Cutting a Möbius ladder with 6 rungs into fragments: lower bounds in the attractive Hubbard model

The 12 sites have one orbital each, and the 18 bonds are 1–2–…–12, 1–7, 1–12, 2–8, 3–9, 4–10, 5–11 and 6–12. The Hamiltonian is H = −t Σ hᵢⱼ + U Σ nᵢ↑nᵢ↓, where hᵢⱼ = Σσ (c†ᵢσ cⱼσ + h.c.) hops along a bond. Here t = 1 and U = −2, so energies are in units of t.

We bound E₀, the lowest energy of this finite lattice model with 11 electrons, using interacting pieces of at most six sites.

Bounds are rounded outwards (lower ones down, upper ones up, after a tiny safety margin that can shift even round values). Gaps and percentages come from the printed numbers.

From above, the best determinant found gives −21.955 and a Lanczos vector of spin 1/2 over 731,808 determinants gives E₀ ≤ −22.651, with a hopping energy of −16.2. For a lower bound, put xᵢ = nᵢ − 1 and qᵢ = xᵢ²/2. Since Σxᵢ = −1, the on-site terms equal −2Σqᵢ + 1, and any multiple μ(Σxᵢ + 1) can be subtracted. If H is cut into pieces, E₀ is at least the sum of their lowest eigenvalues, each taken over all electron numbers N and spins S (Anderson's bound).

Start with the bonds. Each term is shared equally among those of the 18 pieces that contain it. Here μ = −2.4, which leaves a constant of 3.4. Like pieces share a row.

piece | how many | N, S | energy ≥
−h₁₂ − (2/3)(q₁ + q₂) + 0.8(x₁ + x₂) | 18 | 2, 0 | −2.361

So E₀ ≥ 3.4 − 18×2.361 = −39.098.

The next table tunes the shares, then adds a free-electron piece that spans the whole graph (its minimum is −Σ|one-electron levels|), and then lets overlapping pieces trade terms Sᵢ·Sⱼ, xᵢxⱼ and longer hops that cancel in the sum. Each entry has its own tuned μ.

pieces | how many | sites in each | equal | tuned | free piece | trades | gap/hopping energy | seconds
bonds | 18 | 2 | −38.96 | −38.96 | −26.69 | −26.69 | 25% | 0.1
stars (a site and its neighbours) | 12 | 4 | −28.09 | −26.60 | −25.01 | −24.89 | 14% | 0.2
connected triples | 36 | 3 | −31.89 | −31.10 | −25.61 | −25.57 | 18% | 0.2
squares | 6 | 4 | −28.98 | −28.98 | −25.93 | −25.82 | 20% | 0.2
connected sets of four | 66 | 4 | −30.90 | −26.21 | −25.01 | −24.85 | 14% | 1.2
fused squares (joined in pairs where they share a bond) | 6 | 6 | −25.96 | −25.21 | −24.68 | −24.05 | 8.6% | 2.8
bonds with all their neighbours | 18 | 6 | −26.48 | −25.19 | −24.60 | −23.84 | 7.3% | 8.9

For the bonds with all their neighbours, the three steps remove 34%, 15% and 20% of the equal shares' gap. The connected triples end above the squares, although the latter have up to four sites.

Here is a whole certificate on the fused squares, with the shares from the column “trades” rounded. Here μ = −0.11, which leaves a constant of 1.11. Copies are images under the symmetries of H. A piece's slack is its mean in the symmetry-averaged trial state less its bound.

piece | copies | N, S | energy ≥ | slack
−0.43(h₁₂ + h₂₃ + h₇₈ + h₈₉) + 0.02(h₁₃ + h₇₉) − 0.18(h₁₇ + h₁₉ + h₃₇ + h₃₉) + 0.01(h₁₈ + h₂₇ + h₂₉ + h₃₈) − 0.66h₂₈ − 0.02(q₁ + q₃ + q₇ + q₉) − 1.96(q₂ + q₈) + 0.02(x₁ + x₃ + x₇ + x₉) + 0.09(x₂ + x₈) − 0.03(S₁·S₇ + S₃·S₉) + 0.06S₂·S₈ | 6 | 6, 0 | −3.723 | 0.203
−0.14(h₁₂ + h₁,₁₂ + h₂₃ + h₃₄ + h₄₅ + h₅₆ + h₆₇ + h₇₈ + h₈₉ + h₉,₁₀ + h₁₀,₁₁ + h₁₁,₁₂) − 0.02(h₁₃ + h₁₆ + h₁₈ + h₁,₁₁ + h₂₄ + h₂₇ + h₂₉ + h₂,₁₂ + h₃₅ + h₃₈ + h₃,₁₀ + h₄₆ + h₄₉ + h₄,₁₁ + h₅₇ + h₅,₁₀ + h₅,₁₂ + h₆₈ + h₆,₁₁ + h₇₉ + h₇,₁₂ + h₈,₁₀ + h₉,₁₁ + h₁₀,₁₂) + 0.18(h₁₅ + h₁₉ + h₂₆ + h₂,₁₀ + h₃₇ + h₃,₁₁ + h₄₈ + h₄,₁₂ + h₅₉ + h₆,₁₀ + h₇,₁₁ + h₈,₁₂) + 0.02(h₁₇ + h₂₈ + h₃₉ + h₄,₁₀ + h₅,₁₁ + h₆,₁₂) − 0.02(x₁ + x₂ + x₃ + x₄ + x₅ + x₆ + x₇ + x₈ + x₉ + x₁₀ + x₁₁ + x₁₂) | 1 | free | −2.961 | 0.318

So E₀ ≥ 1.11 − 6×3.723 − 2.961 = −24.189. The slacks of all copies add up to 1.536, which is this certificate's gap up to rounding, and 79% of that lies in the piece on {1, 2, 3, 7, 8, 9} and its images. The best entry in the table of all the cuts gives −23.84 ≤ E₀ ≤ −22.651.